Second-order bounds on the valence population of Si in HSiAs

HSiAs is linear, in the order H–Si–As along z. It has Si–H = 1.49 Å and Si–As = 2.06 Å. Ĥ is the Coulomb Hamiltonian of 10 electrons (38 more are frozen) in 9 orbitals: 10σ² 11σ² 12σ² 5π⁴ of Hartree–Fock (RHF) in cc-pVDZ, and the 4 virtual combinations closest to the STO-3G space. Its rounded integrals define a finite-basis problem, not the continuum one. Energies are in Eh, with totals counted from E(RHF) = −2523.616 Eh. The Fock levels are 10σ −0.795 (60% on As), 11σ −0.636 (42% on Si), 12σ −0.418 (61% on As), 5π −0.309 (61% on As), 6π 0.138 (61% on Si), 13σ 0.180 and 14σ 0.626 (57% on Si). Percentages are uncertified weights of orbitals on atoms and, below, of vectors in excitations i → a of the RHF determinant (only the largest are listed).

ψ is the lowest of 1436 ¹A₁ states (in C₂v), and A is the valence population of Si, the number of electrons in its atomic orbitals. Operators are projected on these states. Atomic orbitals are the valence STO-3G functions, projected on the active orbitals and Löwdin-orthogonalized. Enclose ⟨A⟩ in ψ with a width quadratic in the error of the trial states φ: the normalized Møller–Plesset wavefunctions through a given order. A sharp floor under the second level may be used. Bounds are rounded outwards. Widths are taken from the printed bounds; other table entries, intermediate steps and diagnostics use unrounded values.

As exceptions, shares of the width and ratios quoted in the text come from the printed numbers. The bound s on the sine of φ's angle to ψ is rounded up.

The one-electron matrix of A has the rounded eigenvalues 0 (×5), 1 (×4). Filling the unrounded ones from either end with 5 pairs gives A₋ = 0 ≤ A ≤ A₊ = 8. The second ¹A₁ level (92% 5π → 6π), rounded down, is β = 0.119. A verified Cholesky factorization of Ĥ − β plus a rank-one term proves that only ψ lies below it (this step needs the whole matrix, and is not timed below). Let E and a be the means in φ, r = (Ĥ − E)φ, σ = ‖r‖ and f = (A − a)φ. By Temple and Eckart, the sine of φ's angle to ψ is at most s = σ/√(σ² + (β − E)²).

For x ⊥ φ, subtracting [Ĥ, |x⟩⟨φ| − |φ⟩⟨x|] from A leaves ⟨A⟩ unchanged since ψ is an eigenstate (the hypervirial theorem). In φ, the mean becomes a′ = a − 2⟨r, x⟩ and the spread ρ = ‖f − Kx‖, where K is Ĥ − E projected off φ. Splitting ψ along and across φ then puts ⟨A⟩ between a′ ∓ 2sρ + s²(A∓ − a′ ∓ 2σ‖x‖), and solving Kx ≈ f removes the term linear in s.

Order 6 has E = −0.0953 and σ = 0.01333, so s = 0.01333/√(0.01333² + 0.2143²) ≈ 0.0621. It has a = 3.7393, ‖f‖ = 1.052 and ⟨r, f⟩ = 0.000266. On f, K has mean 0.69811 and root mean square 0.74098, so the best multiple is x = (0.69811/0.74098²) f = 1.27 f, with ρ = 1.052×√(1 − (0.69811/0.74098)²) ≈ 0.353. With x minimizing ρ among m vectors f, Kf, …:
m | ms | ρ | ‖x‖ | a′ | 2sρ | lower | upper
0 | – | 1.05 | 0 | 3.7393 | 0.131 | 3.59 | 3.89
1 | 4 | 0.353 | 1.34 | 3.7386 | 0.0438 | 3.68 | 3.80
2 | 12 | 0.270 | 1.50 | 3.7396 | 0.0335 | 3.691 | 3.790
4 | 22 | 0.123 | 1.78 | 3.7393 | 0.0152 | 3.709 | 3.772
8 | 31 | 0.0238 | 1.93 | 3.7400 | 0.00296 | 3.722 | 3.760
16 | 43 | 0.000303 | 1.95 | 3.7401 | 3.76×10⁻⁵ | 3.725 | 3.757

At m = 16 the bounds are 3.7401 − 3.76×10⁻⁵ − 0.00386×(3.740 + 0.052) and 3.7401 + 3.76×10⁻⁵ + 0.00386×(4.260 + 0.052). The two terms in ρ are then 0.23% of the width, against 87% at m = 0. The last x is 64% 5π → 6π, 7.5% 11σ → 13σ and 5.7% 5π³ → 6π³, and its largest contributions to a′ − a are −0.0020 (5π → 6π), 0.0011 (12σ 5π² → 6π² 13σ) and 0.0010 (5π³ → 6π³).

Diagonalization gives 3.740, from which these errors are counted. Each row uses the first m within 15% of its best width, and the last column divides its width by 0.0589, the distance from RHF's 3.6812 to the uncertified true 3.7401 (A₋ or A₊ marks a bound no better than that):
φ | dimension | σ | s | error of a | of the last a′ | width at m = 0 | m used | lower | upper | relative width
RHF | 1 | 0.312 | 0.935 | −0.059 | 0.053 | 8.0 | 0 | A₋ | A₊ | 140
order 1 | 78 | 0.142 | 0.581 | −0.039 | 0.0011 | 5.4 | 4 | 2.0 | 5.6 | 61
order 2 | 751 | 0.0649 | 0.295 | 0.0044 | −0.00099 | 2.1 | 8 | 3.37 | 4.15 | 13
order 3 | 1380 | 0.0370 | 0.172 | −0.014 | −0.00019 | 0.97 | 8 | 3.61 | 3.88 | 4.6
order 4 | 1436 | 0.0241 | 0.112 | −0.0014 | −0.00014 | 0.58 | 8 | 3.68 | 3.81 | 2.2
order 6 | 1436 | 0.0133 | 0.0621 | −0.00081 | −3.5×10⁻⁵ | 0.30 | 16 | 3.725 | 3.757 | 0.54
order 8 | 1436 | 0.00872 | 0.0407 | −0.00023 | −1.3×10⁻⁵ | 0.20 | 16 | 3.733 | 3.748 | 0.25

For RHF the commutator gains less than 15%. From order 1 to order 8, s falls 14-fold, the plain width 27-fold and the corrected one 240-fold. The RHF value, 3.6812, is first excluded by order 6, and order 8 proves that correlation in this space raises ⟨A⟩ by 0.051 to 0.067. The net charge on Si, 4 − ⟨A⟩, lies in [0.252, 0.267]. Of the uncertified shift, 0.0589, changes of occupation (chiefly 11σ −0.025, 12σ −0.041, 5π −0.142, 6π +0.149 and 13σ +0.055) supply 0.0379. The other 0.0210 is off-diagonal, A_pq times the density matrix, with its largest terms from 5π–6π (4×0.489×0.0279 ≈ 0.055), 12σ–14σ (2×0.322×(−0.0248) ≈ −0.016) and 11σ–13σ (2×0.312×0.0234 ≈ 0.015).

Changing Si–As from 2.06 Å, with new orbitals, order 8 gives:
Si–As | RHF | range | s | m | ρ | a′ | lower | upper
1.80 Å | 3.676 | [0, 8] | 0.0095 | 16 | 0.00020 | 3.71925 | 3.71891 | 3.71964
2.40 Å | 3.656 | [0, 8] | 0.26 | 8 | 0.041 | 3.75 | 3.47 | 4.07
2.80 Å | 3.56 | [0, 8] | 1.00 | 0 | 1.0 | 4 | A₋ | A₊
3.30 Å | 3.438 | [0, 8] | no bound | – | – | – | – | –